Frustrating spins 1 on a pair of butterflies sharing a wing tip

All 7 sites have spin s = 1. H = Σ J Sᵢ·Sⱼ over 10 bonds:
J = 1 on 1–2, 2–3, 2–4, 4–6, 5–6, 6–7
J = x on 1–3, 1–4, 4–5, 5–7
As x rises from 0, bound the first point x* at which the ground state's total spin changes.

Bounds are rounded outwards (lower ones down, upper ones up), and the intercepts and slopes of the states' lines are rounded up. Percentages come from the printed bounds.

Write H = A + xB. For x ≤ 0, Lieb–Mattis applies to the sublattices {1,3,4,5,7} and {2,6}, of spins 5×1 = 5 and 2×1 = 2, so S = 3. Let E be the lowest energy with S = 3, and F that of the other 7 sectors. Certified diagonalization (<0.1 s) gives, at x = 0:
S | multiplets | energy ≥ | slope ⟨B⟩ ≤
0 | 36 | −6.601 | 2.067
1 | 91 | −7.087 | 2.734
2 | 105 | −7.506 | 3.314
3 | 84 | −7.890 | 3.881
4 | 49 | −5.280 | 3.859
5 | 21 | −2.190 | 3.827
6 | 6 | 1.585 | 3.811
The one sector left out has energy ≥ 5.999.

Split B into solvable pieces, with S(…) summing spins:
  S₁·S(3,4) ≥ −1×(2 + 1) = −3; likewise S₅·S(4,7)
So B ≥ −2×3 = −6. By Weyl, F ≥ −7.506 − 6x while E's state at x = 0 gives E ≤ −7.889 + 3.881x, so x* ≥ 0.383/9.881 ≥ 0.0387.

E and F are concave, so they lie above their chords and below their states' lines ⟨A⟩ + x⟨B⟩. The spin holds while one of E's lines is under F's chords, and has changed once one of F's lines is under E's chords. A coarse scan first finds the spin changed at x = 0.5, so start there.
x = 0.5: E ≥ −5.969 with line −7.854 + 3.771x, and F ≥ −6.796 (S = 1) with line −5.768 − 2.054x.
  −7.889 + 3.881x minus F's chord is −0.383 at 0 and 0.8475 at 0.5, so x* ≥ 0.5×0.383/1.2305 ≥ 0.15.
  −5.768 − 2.054x minus E's chord is 2.122 at 0 and −0.826 at 0.5, so x* ≤ 0.5×2.122/2.948 ≤ 0.36.
x = 0.3: E ≥ −6.731 with line −7.882 + 3.838x, and F ≥ −6.639 (S = 2) with line −7.241 + 2.012x.
  [0, 0.3] is safe: at worst, at 0.3, −6.730 < −6.639.
  −7.882 + 3.838x minus F's chord is −0.0916 at 0.3 and 0.833 at 0.5, so x* ≥ 0.3 + 0.2×0.0916/0.9246 ≥ 0.319.
  −7.241 + 2.012x minus E's chord is 0.0936 at 0.3 and −0.266 at 0.5, so x* ≤ 0.3 + 0.2×0.0936/0.3596 ≤ 0.353.
x = 0.37: E ≥ −6.463 with line −7.876 + 3.821x, and F ≥ −6.561 (S = 1) with line −6.031 − 1.43x.
  −7.882 + 3.838x minus F's chord is −0.0916 at 0.3 and 0.09906 at 0.37, so x* ≥ 0.3 + 0.07×0.0916/0.19066 ≥ 0.333.
  −7.241 + 2.012x minus E's chord is 0.0936 at 0.3 and −0.03356 at 0.37, so x* ≤ 0.3 + 0.07×0.0936/0.12716 ≤ 0.352.
x = 0.34: E ≥ −6.5776 with line −7.8791 + 3.8285x, and F ≥ −6.5635 (S = 2) with line −7.1546 + 1.7387x.
  [0.3, 0.34] is safe: at worst, at 0.34, −6.577 < −6.564.
  −7.8791 + 3.8285x minus F's chord is −0.01391 at 0.34 and 0.098445 at 0.37, so x* ≥ 0.34 + 0.03×0.01391/0.112355 ≥ 0.3437.
  −7.1546 + 1.7387x minus E's chord is 0.014158 at 0.34 and −0.048281 at 0.37, so x* ≤ 0.34 + 0.03×0.014158/0.062439 ≤ 0.3469.
x = 0.348: E ≥ −6.5469 with line −7.8785 + 3.8265x, and F ≥ −6.5498 (S = 2) with line −7.139 + 1.6933x.
  −7.8785 + 3.8265x minus F's chord is −0.01399 at 0.34 and 0.002922 at 0.348, so x* ≥ 0.34 + 0.008×0.01399/0.016912 ≥ 0.3466.
  −7.139 + 1.6933x minus E's chord is 0.014322 at 0.34 and −0.0028316 at 0.348, so x* ≤ 0.34 + 0.008×0.014322/0.0171536 ≤ 0.3467.

So 0.3466 ≤ x* ≤ 0.3467. The width is 0.029% of the lower end, and Weyl's bound reached 11% of that end. To first order in x, S = 2 would cross at (−7.506 + 7.89)/(3.881 − 3.314) ≈ 0.677. Classical spins start to cant near 0.333. Further diagonalization finds a ground state with S = 2 at x = 0.348; S = 1 at x = 0.5, 1, 1.5, 2, 3, 5 and 10.